Grand potential of free fermions on a three-dimensional net with coordination 4, 5 and 6 at T = 1/2

The infinite net has sites A to E in each cell (r₁,r₂,r₃). The bonds are A–A(0,0,1), A–B, A–C, A–D(0,−1,0), A–E(0,−1,0), B–B(0,0,1), B–D, C–C(0,0,1), C–E, D–D(0,0,1), D–E(−1,0,0), E–E(0,0,1) and their translates, where a bare letter means cell 0. Spinless fermions hop with the one-particle matrix h, whose elements are −1 on every bond, at zero chemical potential. With Boltzmann's constant 1, bound W = −T ln 2 − Ω, where Ω is the grand potential per site.

Bounds are rounded outwards (lower ones down, upper ones up), and the gaps between them come from the printed numbers.

Over h's eigenvalues ε, Ω = ⟨ε⟩/2 − T⟨ln 2cosh(ε/2T)⟩. So W is the mean of g(x) = (1/2) ln cosh(√x) over the spectrum of x = h². As a sum of T ln(1 + x/ν²) over Matsubara frequencies ν, g has derivatives of alternating sign. The absolute entries of h map the site weights (5, 3, 3, 4, 4) to (24, 15, 15, 20, 20), at most 5 times as much, so x ≤ 25.

Summing the squares in a row of hᵏ gives the diagonal of h²ᵏ.
At A, h²: 6×1² = 6; h⁴: 6² + 8×2² + 8×1² = 76; h⁶: 2×15² + 2×12² + 2×11² + 20×3² + 2×2² + 8×1² = 1176.
At B and C, h²: 4×1² = 4; h⁴: 4² + 4×2² + 7×1² = 39; h⁶: 11² + 10² + 2×9² + 14×3² + 2² + 10×1² = 523.
At D and E, h²: 5×1² = 5; h⁴: 5² + 6×2² + 8×1² = 57; h⁶: 3×12² + 11² + 10² + 18×3² + 2² + 11×1² = 830.

For k = 0, 1, …, the moments mₖ = ⟨xᵏ⟩ begin 1, 24/5, 268/5, 3882/5, 64004/5, 1140794/5, 21415378/5, 83426940. The means of (25 − x)xᵏ begin 101/5, 332/5, 2818/5, 33046/5, 459306/5, 7104472/5.

A Gauss, Radau or Lobatto rule replaces the spectrum by a few weighted nodes with the same moments up to order K, fixing none, one or both ends of x's range as nodes. The others are the roots of a polynomial that is orthogonal under the weight which vanishes at those ends. The rule integrates a Hermite interpolant of g, whose remainder has one sign, so rules with a node at 0 give lower bounds and the others upper bounds.
K = 1: Lobatto gives (101/125) g(0) + (24/125) g(25), so W ≥ 0.413.
   Gauss gives g(24/5), so W ≤ 0.756.
K = 2: Radau gives (191/335) g(0) + (144/335) g(67/6), so W ≥ 0.569.
   Radau gives 0.93032 g(332/101) + 0.069676 g(25) ≈ 0.5332 + 0.1500, so W ≤ 0.684.
K = 3: Lobatto gives 0.4951 g(0) + 0.47377 g(1409/166) + 0.03115 g(25) ≈ 0 + 0.5266 + 0.0671, so W ≥ 0.593.
   Gauss, from the roots of 382x² − 6489x + 10672, gives 0.7778 g(1.845) + 0.2222 g(15.14) ≈ 0.284 + 0.355, so W ≤ 0.639.
K = 4: Radau, from the roots of 5336x² − 123930x + 520787, gives 0.4069 g(0) + 0.4675 g(5.509) + 0.1256 g(17.72) ≈ 0 + 0.3887 + 0.2208, so W ≥ 0.609.
   Radau, from the roots of 7927x² − 109185x + 137734, gives 0.70913 g(1.4047) + 0.274564 g(12.3691) + 0.01631 g(25) ≈ 0.20614 + 0.38778 + 0.03512, so W ≤ 0.630.
K = 5: Lobatto, from the roots of 757537x² − 14841491x + 50571548, gives 0.3662 g(0) + 0.4556 g(4.392) + 0.16893 g(15.200) + 0.009253 g(25) ≈ 0 + 0.3229 + 0.2708 + 0.0199, so W ≥ 0.6136.
   Gauss, from the roots of 1059663x³ − 30945028x² + 211018197x − 176956198, gives 0.61843 g(0.97271) + 0.30389 g(8.8656) + 0.0776826 g(19.3644) ≈ 0.130908 + 0.347492 + 0.144004, so W ≤ 0.6225.

Gaps are relative to the last row's midpoint, W ≈ 0.618, and some odd K are skipped.
K | W ≥ | W ≤ | gap/W
6 | 0.6165 | 0.6206 | 0.66%
7 | 0.6174 | 0.6194 | 0.32%
8 | 0.61801 | 0.61893 | 0.15%
10 | 0.61834 | 0.61857 | 0.037%
12 | 0.618425 | 0.618479 | 0.0087%
14 | 0.618444 | 0.618458 | 0.0023%
These rules and 14 exact moments took 0.8 s. The high-temperature series begins 6/5 − 67/30 + 647/75 − 272017/6300 ≈ −35.58, with growing terms. Over a range of T, K = 8 gives:
T | W ≥ | W ≤
2 | 0.271578 | 0.271579
1 | 0.447050 | 0.447058
1/2 | 0.61801 | 0.61893
1/4 | 0.7360 | 0.7460
1/8 | 0.800 | 0.827

Now reverse the hopping's sign on the A–B bonds.
At A, h²: 6×1² = 6; h⁴: 6² + 8×2² + 8×1² = 76; h⁶: 2×15² + 2×12² + 2×11² + 20×3² + 8×1² = 1168.
At B and C, h²: 4×1² = 4; h⁴: 4² + 4×2² + 7×1² = 39; h⁶: 11² + 10² + 2×9² + 14×3² + 10×1² = 519.
At D and E, h²: 5×1² = 5; h⁴: 5² + 6×2² + 8×1² = 57; h⁶: 3×12² + 11² + 10² + 18×3² + 11×1² = 826.
The moments become 1, 24/5, 268/5, 3858/5, 62244/5, 1068154/5, …, first differing at m₃. With the same K for both models, it takes K = 9 to prove that this lowers Ω, by W ≥ 0.61896 against the old bound, W ≤ 0.61866.